Three-index conditions on a few orbitals: singlet AsCl, (12e, 8o)

The bond length is set to 2.15 Å. H is the Coulomb Hamiltonian of 12 electrons in the 8 natural orbitals of a ¹A₂ CASSCF/cc-pVDZ solution, with 19 inner orbitals (10 a₁, 1 a₂, 4 b₁, 4 b₂) kept full. This finite model is defined by its integrals in double precision, and its lower bounds say nothing about the continuum.

Orbitals (C2v labels; main atomic weights):
1 (a₁): Cl 3sσ
2 (a₁): σ on As; As 4s 86%
3 (b₁), 4 (b₂): Cl 3pπ
5 (a₁): σ; Cl 3p 66%, As 4p 29%
6 (b₁), 7 (b₂): As 4pπ
8 (a₁): σ*; As 4p 58%, Cl 3p 25%

The determinant Φ with occupations |22222200⟩ lies at −2693.6232 hartree. E is H's lowest singlet eigenvalue, in millihartree (mEh) from there, and −E will be called the correlation energy. On which orbitals must T1 and T2′ be imposed to mend the DQG lower bound?

Energy bounds are rounded outwards (lower ones down, upper ones up). The gaps and percentages that follow come from the printed numbers.

⟨H⟩ is linear in the one- and two-electron density matrices (the moments), so its minimum under conditions that every state obeys is a lower bound, here certified in interval arithmetic. The minimizing moments are called the optimum. With annihilators a, occupations n = a†a and their total N, ⟨B†B⟩ ≥ 0 for any linear combination B of monomials aa (D), a†a† (Q) or a†a (G). For aaa (T1) or a†aa (T2), the three-electron terms cancel in ⟨B†B + BB†⟩ ≥ 0. T2′ is ⟨B†B + CC†⟩ ≥ 0, where C is of type a†aa and B adds single annihilators to it. The moments are spin-invariant, and obey the sum rules ⟨X(N − 12)⟩ = ⟨XS_z⟩ = 0 for X = 1 or a†a.

Full CI (72 ¹A₂ functions) gives a state Ψ with the leading weights |22222110⟩ 0.975, |22220112⟩ 0.0091, |22121211⟩ 0.0054, |22211121⟩ 0.0054, |22112220⟩ 0.0019, |20222112⟩ 0.0015 and occupations 1.999, 1.997, 1.991, 1.991, 1.970, 1.008, 1.008, 0.035. By symmetry Φ has no weight in it, so the correlation energy here includes a change of configuration. Another singlet has practically the same energy, so an optimum may resemble a mixture of states more than Ψ. Ψ proves E ≤ −44.6991 and is numerically exact, so a lower bound's gap to that is its own slack. DQG gives E ≥ −46.037 in 0.1 s, a gap of 1.3379 mEh, or 3.0% of the correlation energy.

Restricted to k orbitals, T1 and T2′ are matrices with one row for each operator, or k(2k² − k + 1) spin-adapted rows. The DQG optimum, with (uncertified) occupations 1.999, 1.995, 1.990, 1.990, 1.968, 1.011, 1.011, 0.035, violates them by over 10⁻⁵ on 4 of the 28 pairs, 25 of the 56 triples and 45 of the 70 quadruples of orbitals. An eigenvalue is the least value of a condition's mean square over B with coefficients of norm 1. Each line below adds the conditions on one of the most violated sets to DQG, or on all sets of a size at once, as separate matrices.
orbitals | rows | lowest eigenvalue | E ≥ | DQG gap closed
{5,8} | 14 | −0.0010 | −45.864 | 13%
{2,8} | 14 | −0.00003 | −46.035 | 0.1%
{2,5,8} | 48 | −0.0018 | −45.770 | 20%
{3,5,8} | 48 | −0.0011 | −45.845 | 14%
{4,5,8} | 48 | −0.0011 | −45.845 | 14%
{2,3,5,8} | 116 | −0.0021 | −45.725 | 23%
{2,4,5,8} | 116 | −0.0021 | −45.725 | 23%
{1,2,5,8} | 116 | −0.0019 | −45.736 | 22%
{2,5,6,8} | 116 | −0.0018 | −45.770 | 20%
all pairs | 392 | – | −45.859 | 13%
all triples | 2688 | – | −45.699 | 25%
all quadruples | 8120 | – | −45.573 | 35%

Now grow the best of those quadruples, 2 [σ on As], 3 [Cl 3pπ], 5 [σ] and 8 [σ*], by adding each time the orbital that exposes the lowest eigenvalue. The DQG optimum violates T1 on the set. Take B₁ = a₈↑a₂↓a₂↑ and B₂ = a₈↑a₅↓a₅↑ (braces are anticommutators).
rounded mean of | Ψ | DQG
{B₁†, B₁} = n₂↑n₂↓n₈↑ + (1−n₂↑)(1−n₂↓)(1−n₈↑) = 1 − n₂↑ − n₂↓ − n₈↑ + n₂↑n₂↓ + n₂↑n₈↑ + n₂↓n₈↑ | 0.0159 | 0.0151
{B₂†, B₂} = n₅↑n₅↓n₈↑ + (1−n₅↑)(1−n₅↓)(1−n₈↑) | 0.0022 | 0.0005
{B₁†, B₂} = [n₈↑ + (1−n₈↑)]a†₂↑a†₂↓a₅↓a₅↑ = a†₂↑a†₂↓a₅↓a₅↑ | 0.0035 | 0.0045
In the last column the cross term's size exceeds the Cauchy–Schwarz limit √(0.0151×0.0005) = 0.0027. For B = B₁ − 3B₂, ⟨B†B + BB†⟩ = 0.0151 + 9×0.0005 − 6×0.0045 = −0.0074, against 0.0147 in Ψ.
The DQG optimum violates T2′ on the set. For B = a†₈↓a₈↑a₅↑, {B†, B} = n₅↑n₈↑(1−n₈↓) + (1−n₅↑)(1−n₈↑)n₈↓ = n₈↓ + n₅↑n₈↑ − n₅↑n₈↓ − n₈↑n₈↓ has the mean 0.0001 in Ψ, but −0.0010 in that optimum. With 116 rows on {2,3,5,8} (0.2 s), E ≥ −45.725: 23% of the DQG gap is closed.

Adding orbital 1, 4, 6 or 7 would expose an eigenvalue of −0.00026, −0.0015, −0.00063 or −0.00036, so 4 [Cl 3pπ] is next. The previous optimum violates T1 on the enlarged set. Take B₁ = a₅↑a₂↓a₂↑, B₂ = a₅↑a₃↓a₃↑, B₃ = a₅↑a₄↓a₄↑ and B₄ = a₈↓a₈↑a₅↑.
rounded mean of | Ψ | optimum
{B₁†, B₁} = n₂↑n₂↓n₅↑ + (1−n₂↑)(1−n₂↓)(1−n₅↑) = 1 − n₂↑ − n₂↓ − n₅↑ + n₂↑n₂↓ + n₂↑n₅↑ + n₂↓n₅↑ | 0.98319 | 0.98222
{B₂†, B₂} = n₃↑n₃↓n₅↑ + (1−n₃↑)(1−n₃↓)(1−n₅↑) | 0.97964 | 0.97945
{B₃†, B₃} = n₄↑n₄↓n₅↑ + (1−n₄↑)(1−n₄↓)(1−n₅↑) | 0.97964 | 0.97835
{B₄†, B₄} = n₅↑n₈↑n₈↓ + (1−n₅↑)(1−n₈↑)(1−n₈↓) | 0.00215 | 0.00240
{B₁†, B₂} = [n₅↑ + (1−n₅↑)]a†₂↑a†₂↓a₃↓a₃↑ = a†₂↑a†₂↓a₃↓a₃↑ | 0.00050 | 0.00080
{B₁†, B₃} = [n₅↑ + (1−n₅↑)]a†₂↑a†₂↓a₄↓a₄↑ = a†₂↑a†₂↓a₄↓a₄↑ | 0.00050 | 0.00094
{B₁†, B₄} = [n₅↑ + (1−n₅↑)]a†₂↑a†₂↓a₈↓a₈↑ = a†₂↑a†₂↓a₈↓a₈↑ | −0.03781 | −0.04334
{B₂†, B₃} = [n₅↑ + (1−n₅↑)]a†₃↑a†₃↓a₄↓a₄↑ = a†₃↑a†₃↓a₄↓a₄↑ | 0.00018 | −0.00028
{B₂†, B₄} = [n₅↑ + (1−n₅↑)]a†₃↑a†₃↓a₈↓a₈↑ = a†₃↑a†₃↓a₈↓a₈↑ | −0.01308 | −0.01807
{B₃†, B₄} = [n₅↑ + (1−n₅↑)]a†₄↑a†₄↓a₈↓a₈↑ = a†₄↑a†₄↓a₈↓a₈↑ | −0.01308 | −0.02107
For B = 2B₁ + B₂ + B₃ + 40B₄, the last column gives ⟨B†B + BB†⟩ = 4×0.98222 + 0.97945 + 0.97835 + 1600×0.00240 + 4×0.00080 + 4×0.00094 − 160×0.04334 − 2×0.00028 − 80×0.01807 − 80×0.02107 = −0.33252, against 1.19400 in Ψ.
The previous optimum violates T2′ on the enlarged set. Take B₁ = a†₄↓a₅↑a₄↑ and B₂ = a†₈↓a₈↑a₅↑.
rounded mean of | Ψ | optimum
{B₁†, B₁} = n₄↑(1−n₄↓)n₅↑ + (1−n₄↑)n₄↓(1−n₅↑) = n₄↓ − n₄↑n₄↓ + n₄↑n₅↑ − n₄↓n₅↑ | 0.00378 | 0.00301
{B₂†, B₂} = n₅↑n₈↑(1−n₈↓) + (1−n₅↑)(1−n₈↑)n₈↓ | 0.00011 | 0.00004
{B₁†, B₂} = −[n₅↑ + (1−n₅↑)]a†₄↑a†₈↓a₈↑a₄↓ = −a†₄↑a†₈↓a₈↑a₄↓ | −0.00024 | −0.00096
In the last column the cross term's size exceeds the Cauchy–Schwarz limit √(0.00301×0.00004) = 0.00035. For B = B₁ + 3B₂, ⟨B†B + BB†⟩ = 0.00301 + 9×0.00004 − 6×0.00096 = −0.00239, against 0.00333 in Ψ. With 230 rows on {2,3,4,5,8} (0.2 s), E ≥ −45.529: 38% of the DQG gap is closed.

Adding orbital 1, 6 or 7 would expose an eigenvalue of −0.00033, −0.00039 or −0.00039, so 6 [As 4pπ] is next. The previous optimum violates T2′ on the enlarged set. Take B₁ = a†₈↓a₃↑a₂↑, B₂ = a†₆↓a₅↑a₂↑, B₃ = a†₃↓a₅↑a₂↑ and B₄ = a†₃↓a₈↑a₂↑.
rounded mean of | Ψ | optimum
{B₁†, B₁} = n₂↑n₃↑(1−n₈↓) + (1−n₂↑)(1−n₃↑)n₈↓ = n₈↓ + n₂↑n₃↑ − n₂↑n₈↓ − n₃↑n₈↓ | 0.98027 | 0.97973
{B₂†, B₂} = n₂↑n₅↑(1−n₆↓) + (1−n₂↑)(1−n₅↑)n₆↓ | 0.48930 | 0.48870
{B₃†, B₃} = n₂↑(1−n₃↓)n₅↑ + (1−n₂↑)n₃↓(1−n₅↑) | 0.00247 | 0.00254
{B₄†, B₄} = n₂↑(1−n₃↓)n₈↑ + (1−n₂↑)n₃↓(1−n₈↑) | 0.00193 | 0.00183
{B₁†, B₂} = −[n₂↑ + (1−n₂↑)]a†₃↑a†₆↓a₈↓a₅↑ = −a†₃↑a†₆↓a₈↓a₅↑ | −0.00036 | −0.00117
{B₁†, B₃} = −[n₂↑ + (1−n₂↑)]a†₃↑a†₃↓a₈↓a₅↑ = −a†₃↑a†₃↓a₈↓a₅↑ | −0.00011 | 0.00016
{B₁†, B₄} = −[n₂↑ + (1−n₂↑)]a†₃↑a†₃↓a₈↓a₈↑ = −a†₃↑a†₃↓a₈↓a₈↑ | 0.01308 | 0.01717
{B₂†, B₃} = −[n₂↑n₅↑ − (1−n₂↑)(1−n₅↑)]a†₃↓a₆↓ = (1 − n₂↑ − n₅↑)a†₃↓a₆↓ | 0.00115 | 0.00276
{B₂†, B₄} = −[n₂↑ + (1−n₂↑)]a†₃↓a†₅↑a₈↑a₆↓ = −a†₃↓a†₅↑a₈↑a₆↓ | −0.02683 | −0.02728
{B₃†, B₄} = [n₂↑(1−n₃↓) − (1−n₂↑)n₃↓]a†₅↑a₈↑ = (n₂↑ − n₃↓)a†₅↑a₈↑ | −0.00083 | −0.00100
For B = B₁ − 2B₂ − 11B₃ − 36B₄, the last column gives ⟨B†B + BB†⟩ = 0.97973 + 4×0.48870 + 121×0.00254 + 1296×0.00183 + 4×0.00117 − 22×0.00016 − 72×0.01717 + 44×0.00276 − 144×0.02728 − 792×0.00100 = −0.22041, against 0.32944 in Ψ. With 402 rows on {2,3,4,5,6,8} (0.4 s), E ≥ −45.484: 41% of the DQG gap is closed.

Adding orbital 1 or 7 would expose an eigenvalue of −0.00032 or −0.0017, so 7 [As 4pπ] is next. The previous optimum violates T2′ on the enlarged set. Take B₁ = a†₈↓a₅↑a₄↑, B₂ = a†₇↓a₈↑a₅↑ and B₃ = a†₄↓a₈↑a₅↑.
rounded mean of | Ψ | optimum
{B₁†, B₁} = n₄↑n₅↑(1−n₈↓) + (1−n₄↑)(1−n₅↑)n₈↓ = n₈↓ + n₄↑n₅↑ − n₄↑n₈↓ − n₅↑n₈↓ | 0.97610 | 0.97526
{B₂†, B₂} = n₅↑(1−n₇↓)n₈↑ + (1−n₅↑)n₇↓(1−n₈↑) | 0.00108 | 0.00116
{B₃†, B₃} = (1−n₄↓)n₅↑n₈↑ + n₄↓(1−n₅↑)(1−n₈↑) | 0.00022 | 0.00036
{B₁†, B₂} = [n₅↑ + (1−n₅↑)]a†₄↑a†₇↓a₈↓a₈↑ = a†₄↑a†₇↓a₈↓a₈↑ | 0.00109 | 0.00298
{B₁†, B₃} = [n₅↑ + (1−n₅↑)]a†₄↑a†₄↓a₈↓a₈↑ = a†₄↑a†₄↓a₈↓a₈↑ | −0.01308 | −0.01833
{B₂†, B₃} = −[n₅↑n₈↑ − (1−n₅↑)(1−n₈↑)]a†₄↓a₇↓ = (1 − n₅↑ − n₈↑)a†₄↓a₇↓ | 0.00004 | 0.00047
For B = B₁ − 14B₂ + 35B₃, the last column gives ⟨B†B + BB†⟩ = 0.97526 + 196×0.00116 + 1225×0.00036 − 28×0.00298 − 70×0.01833 − 980×0.00047 = −0.18352, against 0.47196 in Ψ. With 644 rows on {2,3,4,5,6,7,8} (0.9 s), E ≥ −45.023: 76% of the DQG gap is closed.

Orbital 1 [Cl 3sσ] comes last. With 968 rows on {1,2,3,4,5,6,7,8} (1.6 s), E ≥ −44.7435: 97% of the DQG gap is closed, and 0.0444 mEh (0.099% of the correlation energy) is left.

Leaving one orbital out loses part of the full gain, from DQG to T1 and T2′ on all orbitals:
orbital | occupation in Ψ | E ≥ | share of the full gain lost
1 [Cl 3sσ] | 1.999 | −45.023 | 22%
2 [σ on As] | 1.997 | −45.582 | 65%
3 [Cl 3pπ] | 1.991 | −45.369 | 48%
4 [Cl 3pπ] | 1.991 | −45.369 | 48%
5 [σ] | 1.970 | −45.555 | 63%
6 [As 4pπ] | 1.008 | −45.338 | 46%
7 [As 4pπ] | 1.008 | −45.338 | 46%
8 [σ*] | 0.035 | −45.673 | 72%

So 7 of the 8 orbitals, with 67% of the rows, bring 78% of what all 8 gain.